Error bounds on the number of promoted electrons in difluorine

Difluorine, F₂, has a bond of 1.40 Å along z. Ĥ is the Coulomb Hamiltonian of 12 electrons (6 more are frozen) in 9 orbitals: 2σu² 1πu⁴ 3σg² 1πg⁴ of Hartree–Fock (RHF) in cc-pVTZ, and the span of their 3 most occupied MP2 natural virtuals. Its rounded integrals define a finite-basis problem, not the continuum one. Energies are in mEh, with totals counted from E(RHF) = −198.754 Eh. The Fock levels are 2σu −1494, 1πu −812, 3σg −754, 1πg −662, 3σu 217 and 2πu 1383. Percentages are uncertified weights of vectors in excitations i → a of the RHF determinant (only the largest are listed).

ψ is the lowest of 362 ¹Ag states (in D₂h), and A is the number of promoted electrons, the total occupation of the orbitals that RHF leaves empty. Operators are projected on these states. Enclose ⟨A⟩ in ψ from the means E, a and standard deviations σ, Δ of Ĥ, A in trial states φ: Ritz vectors in the Hartree–Fock determinant's Krylov spaces. A sharp floor under the second level may be used. Bounds are rounded outwards. Widths are taken from the printed bounds; other table entries, intermediate steps and diagnostics use unrounded values.

As an exception, ratios quoted in the text come from the printed numbers. Bounds on sin θ are rounded up, and the worst-case cos θ down.

The one-electron matrix of A has the rounded eigenvalues 0 (×6), 1 (×3). Filling the unrounded ones from either end with 6 pairs gives A₋ = 0 ≤ A ≤ A₊ = 6. The determinant is an eigenstate of A, with Δ = 0, and its σ² = 564² is 42% 3σg 1πg → 3σu 2πu, 23% 3σg² → 3σu² and 17% 1πg² → 2πu². The second ¹Ag level (79% 1πg² → 3σu²), rounded down, is β = 402. A verified Cholesky factorization of Ĥ − β plus a rank-one term proves that only ψ lies below it (this step needs the whole matrix, and is not timed below).

Write ψ = φ cos θ + χ sin θ, with χ ⊥ φ. Any admixture of levels above β adds to the spread of φ's energy, so (Temple, Eckart) tan θ ≤ σ/(β − E), which for Krylov 2 is 248.4/(402 + 97.7): at worst, sin θ = 0.446 and cos θ = 0.8950. If B ⪰ 0 has mean b in φ, Cauchy–Schwarz gives ⟨B⟩ ≥ ⟨ψ|B|φ⟩²/b ≥ (b cos θ − Δ sin θ)²/b for a positive bracket (Weinhold). Here a = 0.058 and Δ = 0.3366. For B = A the bracket is 0.058×0.8950 − 0.3366×0.446 = −0.098, which adds nothing to A₋. For B = 6 − A the bracket is 5.942×0.8950 − 0.3366×0.446 = 5.168, so ⟨A⟩ ≤ 6 − 5.168²/5.942 ≈ 1.5.

The same steps for each trial state, with the milliseconds taken to find it, give:
φ | dimension | ms | E | σ | a | Δ | sin θ ≤ | lower | upper
RHF | 1 | <0.1 | 0.0 | 564 | 0.000 | 0 | 0.815 | A₋ | 3.98
Krylov 2 | 2 | 0.4 | −97.7 | 248 | 0.058 | 0.337 | 0.446 | A₋ | 1.50
Krylov 4 | 4 | 0.6 | −117.7 | 112 | 0.100 | 0.445 | 0.211 | A₋ | 0.55
Krylov 6 | 6 | 0.8 | −121.0 | 37.7 | 0.113 | 0.465 | 0.0720 | 0.05 | 0.21
Krylov 8 | 8 | 1 | −121.3 | 8.60 | 0.115 | 0.470 | 0.0165 | 0.100 | 0.133
Krylov 12 | 12 | 2 | −121.3 | 2.23 | 0.1155 | 0.471 | 0.00427 | 0.1115 | 0.1197
Krylov 16 | 16 | 2 | −121.3 | 0.325 | 0.1155 | 0.471 | 0.000621 | 0.1149 | 0.1162

Every other configuration has A ≥ 1, so the RHF determinant has a weight of at least 0.8838 in ψ. The width at Krylov 16 is 1.1% of 0.116, the distance from RHF's 0 to the uncertified true 0.116.

Diagonalization (uncertified) gives E₀ = −121.35 and ⟨A⟩ = 0.11554, and locates the slack. For some of the trial states, the table compares the bound on sin θ that an exact E₀ would allow with the true value, and then shows what the error χ is made of and how much it changes ⟨A⟩:
φ | E − E₀ | Eckart's √((E − E₀)/(β − E₀)) | true sin θ | χ | cosine of χ and (A − a)φ | linear term, sin 2θ ⟨χ, Aφ⟩ | ⟨A⟩ − a
Krylov 2 | 24 | 0.22 | 0.13 | 84% doubles | 0.32 | 0.027 | 0.057
Krylov 4 | 3.7 | 0.084 | 0.049 | 77% doubles | 0.25 | 0.011 | 0.016
Krylov 6 | 0.39 | 0.028 | 0.015 | 60% doubles | 0.17 | 0.0023 | 0.0027
Krylov 8 | 0.033 | 0.0080 | 0.0060 | 83% doubles | 0.042 | 0.00024 | 0.00030
Krylov 12 | 0.0021 | 0.0020 | 0.0015 | 86% doubles | 0.026 | 3.7×10⁻⁵ | 4.2×10⁻⁵

At Krylov 4, the bound on sin θ is 4.3 times the truth: it allows for an error only 523 above E₀, while the root-mean-square excitation is 2280.

With Krylov 16's sin θ ≤ 0.000621, other observables are bounded too:
observable | range | RHF | a | Δ | lower | upper
quadrupole moment Θ_zz, ½Σq(3z² − r²) over all charges q, about the centre of nuclear charge (in ea₀²) | [−4, 10.5] | 0.5161 | 0.7884 | 2.38 | 0.7854 | 0.7914
inverse-distance sum at F, Σ1/r over the active electrons, with r measured from the F nucleus, averaged over the 2 such atoms (in a₀⁻¹) | [8.74, 11.67] | 10.0399 | 10.0344 | 0.595 | 10.0336 | 10.0352

Varying F–F, with new orbitals, Krylov 16 gives:
F–F | β − E | σ | sin θ ≤ | range | a | Δ | lower | upper
1.20 Å | 948 | 0.0549 | 5.79×10⁻⁵ | [0, 6] | 0.062553 | 0.351 | 0.062512 | 0.062594
1.40 Å | 523 | 0.325 | 0.000621 | [0, 6] | 0.1155 | 0.471 | 0.1149 | 0.1162
1.60 Å | 289 | 1.46 | 0.00504 | [0, 6] | 0.202 | 0.608 | 0.195 | 0.208
1.90 Å | 118 | 4.24 | 0.0360 | [0, 6] | 0.40 | 0.804 | 0.33 | 0.47
2.20 Å | 52 | 3.65 | 0.0699 | [0, 6] | 0.60 | 0.927 | 0.47 | 0.76

So ⟨A⟩ rises at each step up to 1.90 Å.